Lattice gas on the star lattice, with V₁, V₂, V₄ and W

The infinite star lattice has sites (0,−5), (−5,0), (5,0), (3,1), (1,3), (0,5), repeated with periods (4,4) and (−4,8), with metric R² = x² + xy + y². Each site has an occupation n = 0 or 1, and H = Σ V nᵢnⱼ + Σ W nᵢnⱼnₖ, counting each pair once, with couplings labelled by symmetry class. W acts on every image of the triangle (5,0), (3,1), (1,3) (2 per site).

class | R² | example | pairs per site
1 | 3 | (5,0) to (3,1) | 1
2 | 4 | (3,1) to (1,3) | 1/2
4 | 25 | (5,0) to (0,5) | 1

Bound the least energy per site E₀ at each density θ from 0 to 1, for (V₁, V₂, V₄, W) = (6, 6, 1, −1), (6, 3, −1, 1), (8, 4, −1, −1), (12, 8, −4, −3) and (4, 3, 1, 1).

With spatial averages θ = ⟨n⟩, P = ⟨nᵢnⱼ⟩ and T = ⟨nᵢnⱼnₖ⟩, the energy per site is E = V₁P₁ + (1/2)V₂P₂ + V₄P₄ + 2WT. An inequality that holds in every state of a small cluster can be averaged over all the cluster's symmetry images. That makes it a linear constraint on these moments in any configuration, periodic or not. Below, a, b, c, … are the values on a cluster's sites, in order, and brackets give the classes of their pairs. Coexisting domains of two structures attain the chord between their points (θ, E). Kanamori's method proves a chord to be E₀ by writing E minus the chord as a sum of nonnegative terms.

For (6, 6, 1, −1), E = 6P₁ + 3P₂ + P₄ − 2T. A search of periodic cells suggests these structures, with moments (θ, P₁, P₂, P₄, T):
I: the empty lattice; (0, 0, 0, 0, 0); E = 0
II: particles only where 5x + y ≡ 4, 8, 11, 19 mod 24 (12-site cell); (1/3, 0, 0, 0, 0); E = 0
III: particles only at (3,−4), (−1,−3), (4,−1), (5,0), (−4,1), (1,3), (−3,4), (7,5), (0,7), with periods (12,0), (0,12) (18-site cell); (1/2, 1/6, 0, 0, 0); E = 1
IV: vacancies only where 5x + y ≡ 4, 8, 11, 19 mod 24 (12-site cell); (2/3, 1/3, 1/3, 1/3, 1/6); E = 3
V: the full lattice; (1, 1, 1, 1, 1); E = 8

On the triangle a (5,0), b (3,1), c (1,3) [ab in class 1; abc in T], L₁ = ⟨ab(1−c)⟩ = P₁ − T ≥ 0.
Chord I–II is exact, as E = 2L₁ + 4P₁ + 3P₂ + P₄ ≥ 0.
On the 4-site cluster a (4,−1), b (5,0), c (3,1), d (1,3) [ab, ac, bc in class 1; cd in 2; acd, bcd in T], L₂ = ⟨abc(1−d) + d(1−a)(1−b) + (1−a)(1−b)(1−c)(1−d)⟩ = 1 − 3θ + 3P₁ + P₂ − 2T ≥ 0.
Chord II–III is exact, as E − (6θ − 2) = 2L₂ + P₂ + P₄ + 2T ≥ 0.
On (5,0), (0,5) [in class 4], L₃ = ⟨(1−a)(1−b)⟩ = 1 − 2θ + P₄ ≥ 0.
On (3,1), (1,3) [in class 2], L₄ = ⟨(1−a)(1−b)⟩ = 1 − 2θ + P₂ ≥ 0.
On (4,−1), (5,0), (3,1) [all pairs in class 1], the integer N = a+b+c has ⟨N⟩ = 3θ and ⟨N²⟩ = 3θ + 6P₁, so (N−1)(N−2) ≥ 0 gives L₅ = 1 − 3θ + 3P₁ ≥ 0.
Chord III–IV is exact, as E − (12θ − 5) = L₂ + L₃ + 2L₄ + L₅ ≥ 0.
On (5,0), (3,1) [in class 1], L₆ = ⟨(1−a)(1−b)⟩ = 1 − 2θ + P₁ ≥ 0.
Chord IV–V is exact, as E − (15θ − 7) = L₂ + L₃ + 2L₄ + 3L₆ ≥ 0.

So at chemical potential μ the ground state has θ = 1/3 for 0 < μ < 6, θ = 1/2 for 6 < μ < 12 and θ = 2/3 for 12 < μ < 15. A linear program at fixed θ also bounds E₀, starting from the range that the one-site moment leaves each term alone (Fréchet's inequalities). The table gives its bound at the θ of II, III and IV as larger clusters are admitted, and the worst gap there, relative to the 5/4 by which III beats a random arrangement with the same θ, which has E = 9/4.

θ | 1/3 | 1/2 | 2/3 | gap
each term alone (Fréchet) | −2/3 | −1 | 2 | 160%
plus L on ≤ 3 sites | 0 | 2/3 | 8/3 | 27%
plus L on ≤ 4 sites | 0 | 1 | 3 | 0

For (6, 3, −1, 1), E = 6P₁ + (3/2)P₂ − P₄ + 2T. The candidates are:
I: θ = 0, E = 0
VI: particles only at (−1,−3), (4,−3), (7,0), (−4,3), (1,3), (1,8), with periods (8,8), (−8,16) (24-site cell); (1/4, 0, 0, 1/4, 0); E = −1/4
VII: particles only where y ≡ 3 mod 4 (6-site cell); (1/3, 0, 0, 1/6, 0); E = −1/6
VIII: particles only where 8x + y ≡ 1, 4, 5, 8, 19, 31, 32, 35 mod 36 (18-site cell); (4/9, 1/9, 0, 1/3, 0); E = 1/3
IX: particles only where x − y ≡ 1, 2 mod 6 (6-site cell); (1/2, 1/6, 0, 1/3, 0); E = 2/3
X: vacancies only where 8x + y ≡ 1, 4, 5, 8, 19, 31, 32, 35 mod 36 (18-site cell); (5/9, 2/9, 1/9, 4/9, 0); E = 19/18
XI: vacancies only where x + y ≡ 3 mod 4 (6-site cell); (2/3, 1/3, 1/3, 1/2, 1/6); E = 7/3
XII: vacancies only at (−1,−3), (4,−3), (7,0), (−4,3), (1,3), (1,8), with periods (8,8), (−8,16) (24-site cell); (3/4, 1/2, 1/2, 3/4, 1/4); E = 7/2
V: θ = 1, E = 17/2

On the sites of L₃, L₇ = ⟨b(1−a)⟩ = θ − P₄ ≥ 0.
Chord I–VI is exact, as E + θ = L₇ + 6P₁ + (3/2)P₂ + 2T ≥ 0.
On a (4,−1), b (5,0), c (3,1), d (1,3), e (0,5), add these lines, whose means follow the arrows:
  e − (a + c + d) → −2θ
  2bc + ab + ac + de → 5P₁
  cd → P₂
  −2be → −2P₄
  ad − ce → 0, in a further class 3, with R² = 13
  −(acd + bcd) → −2T
Over 2⁵ states the least sum is −1, so L₈ = 1 − 2θ + 5P₁ + P₂ − 2P₄ − 2T ≥ 0.
Chord VI–VII is exact, as E − (θ − 1/2) = (1/2)L₈ + (7/2)P₁ + P₂ + 3T ≥ 0.
Chord VII–VIII is exact, as E − ((9/2)θ − 5/3) = (7/6)L₅ + (1/2)L₈ + P₂ + 3T ≥ 0.
On a (5,0), b (3,1), c (1,3), d (0,5), add:
  −2(b + c) → −4θ
  2(ab + cd) → 4P₁
  2bc → 2P₂
  −2ad → −2P₄
  −(abc + bcd) → −2T
Over 2⁴ states the least sum is −2, so L₉ = 1 − 2θ + 2P₁ + P₂ − P₄ − T ≥ 0.
Chord VIII–IX is exact, as E − (6θ − 7/3) = (4/3)L₅ + L₉ + (1/2)P₂ + 3T ≥ 0.
Chord IX–X is exact, as E − (7θ − 17/6) = (1/2)L₄ + (4/3)L₅ + L₉ + 3T ≥ 0.
On a (4,−1), b (5,0), c (3,1), d (1,3) [ab in 1; cd in 2; acd, bcd in T], L₁₀ = ⟨abcd + (1−a)(1−b)(1−d) + d(1−a)(1−b)(1−c)⟩ = 1 − 2θ + P₁ − P₂ + 2T ≥ 0.
Chord X–XI is exact, as E − ((23/2)θ − 16/3) = 2L₄ + (5/6)L₅ + L₉ + (3/2)L₁₀ ≥ 0.
Chord XI–XII is exact, as E − (14θ − 7) = 2L₄ + (5/2)L₆ + L₉ + (3/2)L₁₀ ≥ 0.
On (5,0), (3,1), (1,3) [ab in 1; bc in 2; abc in T], L₁₁ = ⟨b(1−a)(1−c)⟩ = θ − P₁ − P₂ + T ≥ 0.
Chord XII–V is exact, as E − (20θ − 23/2) = (7/2)L₄ + 8L₆ + L₇ + 2L₁₁ ≥ 0.
So θ = 1/4 for −1 < μ < 1, θ = 1/3 for 1 < μ < 9/2, θ = 4/9 for 9/2 < μ < 6, θ = 1/2 for 6 < μ < 7, θ = 5/9 for 7 < μ < 23/2, θ = 2/3 for 23/2 < μ < 14 and θ = 3/4 for 14 < μ < 20. At θ = 5/9 the linear program's bound, with Fréchet's inequalities always kept, drops from 19/18 to 71/72 without L₅ and 17/18 without L₉. No other single L matters there.

For (8, 4, −1, −1), E = 8P₁ + 2P₂ − P₄ − 2T. The candidates are:
I: θ = 0, E = 0
VI: θ = 1/4, E = −1/4
VII: θ = 1/3, E = −1/6
VIII: θ = 4/9, E = 5/9
IX: θ = 1/2, E = 1
XI: θ = 2/3, E = 5/2
V: θ = 1, E = 7

Chord I–VI is exact, as E + θ = 2L₁ + L₇ + 6P₁ + 2P₂ ≥ 0.
Chord VI–VII is exact, as E − (θ − 1/2) = L₁ + (1/2)L₈ + (9/2)P₁ + (3/2)P₂ ≥ 0.
Chord VII–VIII is exact, as E − ((13/2)θ − 7/3) = (1/2)L₂ + (4/3)L₅ + (1/2)L₈ + P₂ ≥ 0.
Chord VIII–IX is exact, as E − (8θ − 3) = (1/2)L₂ + (3/2)L₅ + L₉ + (1/2)P₂ ≥ 0.
Chord IX–XI is exact, as E − (9θ − 7/2) = (1/2)L₂ + (1/2)L₄ + (3/2)L₅ + L₉ ≥ 0.
Chord XI–V is exact, as E − ((27/2)θ − 13/2) = (1/2)L₂ + (1/2)L₄ + (9/2)L₆ + L₉ ≥ 0.
So θ = 1/4 for −1 < μ < 1, θ = 1/3 for 1 < μ < 13/2, θ = 4/9 for 13/2 < μ < 8, θ = 1/2 for 8 < μ < 9 and θ = 2/3 for 9 < μ < 27/2. At θ = 1/3 the linear program's bound drops from −1/6 to −1/3 without L₈. No other single L matters there.

For (12, 8, −4, −3), E = 12P₁ + 4P₂ − 4P₄ − 6T. The candidates are:
I: θ = 0, E = 0
VI: θ = 1/4, E = −1
VII: θ = 1/3, E = −2/3
VIII: θ = 4/9, E = 0
XIII: vacancies only where x ≡ 0, 5, 7 mod 12 (18-site cell); (2/3, 1/3, 2/3, 2/3, 1/3); E = 2
V: θ = 1, E = 6

Chord I–VI is exact, as E + 4θ = 6L₁ + 4L₇ + 6P₁ + 4P₂ ≥ 0.
Chord VI–VII is exact, as E − (4θ − 2) = 2L₁ + 2L₈ + 2P₂ ≥ 0.
On (5,0), (3,1), (1,3) [bc in class 2; abc in T], L₁₂ = ⟨bc(1−a)⟩ = P₂ − T ≥ 0.
Chord VII–VIII is exact, as E − (6θ − 8/3) = (2/3)L₅ + 2L₈ + 2L₁₂ ≥ 0.
Chord VIII–XIII is exact, as E − (9θ − 4) = L₂ + L₈ + 2L₉ ≥ 0.
Chord XIII–V is exact, as E − (12θ − 6) = 2L₁ + 2L₆ + 4L₉ ≥ 0.
So θ = 1/4 for −4 < μ < 4, θ = 1/3 for 4 < μ < 6, θ = 4/9 for 6 < μ < 9 and θ = 2/3 for 9 < μ < 12. At θ = 4/9 the linear program's bound drops from 0 to −2/9 without L₈. No other single L matters there.

For (4, 3, 1, 1), E = 4P₁ + (3/2)P₂ + P₄ + 2T. The candidates are:
I: θ = 0, E = 0
II: θ = 1/3, E = 0
III: θ = 1/2, E = 2/3
IV: θ = 2/3, E = 5/2
XIV: vacancies only where 7x + y ≡ 1, 2, 10, 18, 19 mod 24 (36-site cell); (13/18, 4/9, 4/9, 4/9, 2/9); E = 10/3
XV: vacancies only where 8x + y ≡ 1, 11 mod 18 (18-site cell); (7/9, 5/9, 5/9, 5/9, 1/3); E = 77/18
V: θ = 1, E = 17/2

Chord I–II is exact, as E = 4P₁ + (3/2)P₂ + P₄ + 2T ≥ 0.
Chord II–III is exact, as E − (4θ − 4/3) = (4/3)L₅ + (3/2)P₂ + P₄ + 2T ≥ 0.
On a (5,0), b (3,1), c (1,3), d (0,5) [bc in 2; ad in 4; abc, bcd in T], L₁₃ = ⟨abcd + (1−a)(1−c)(1−d) + c(1−a)(1−b)(1−d)⟩ = 1 − 2θ − P₂ + P₄ + 2T ≥ 0.
Chord III–IV is exact, as E − (11θ − 29/6) = (5/2)L₄ + (4/3)L₅ + L₁₃ ≥ 0.
Chord IV–XIV is exact, as E − (15θ − 15/2) = L₃ + (5/2)L₄ + 3L₆ + L₁₀ ≥ 0.
On a (0,−5), b (5,−5), c (1,−4), d (3,−4), e (−1,−3), f (4,−3), g (−3,−1), k (4,−1), l (−5,0), m (5,0), o (−4,1), p (3,1), r (−4,3), s (1,3), t (−3,4), u (−1,4), v (−5,5), w (0,5), add:
  −(c + d + e + f + g + k + o + p + r + s + t + u) − 4(a + b + l + m + v + w) → −36θ
  −4(cd + eg + fk + or + ps + tu) → −24P₂
  ab + al + bm + lv + mw + vw → 6P₄
  2(acd + aeg + bcd + bfk + egl + fkm + lor + mps + orv + psw + tuv + tuw) + cde + cdf + ceg + dfk + ego + fkp + gor + kps + ort + psu + rtu + stu → 36T
Over 2¹⁸ states the least sum is −26, so L₁₄ = 13 − 18θ − 12P₂ + 3P₄ + 18T ≥ 0.
Chord XIV–XV is exact, as E − (17θ − 161/18) = (2/3)L₃ + (17/6)L₄ + 4L₆ + (1/9)L₁₄ ≥ 0.
Chord XV–V is exact, as E − (19θ − 21/2) = L₃ + (7/2)L₄ + 6L₆ + 2L₁₁ ≥ 0.
So θ = 1/3 for 0 < μ < 4, θ = 1/2 for 4 < μ < 11, θ = 2/3 for 11 < μ < 15, θ = 13/18 for 15 < μ < 17 and θ = 7/9 for 17 < μ < 19.

The searches whose results were kept took 2 s.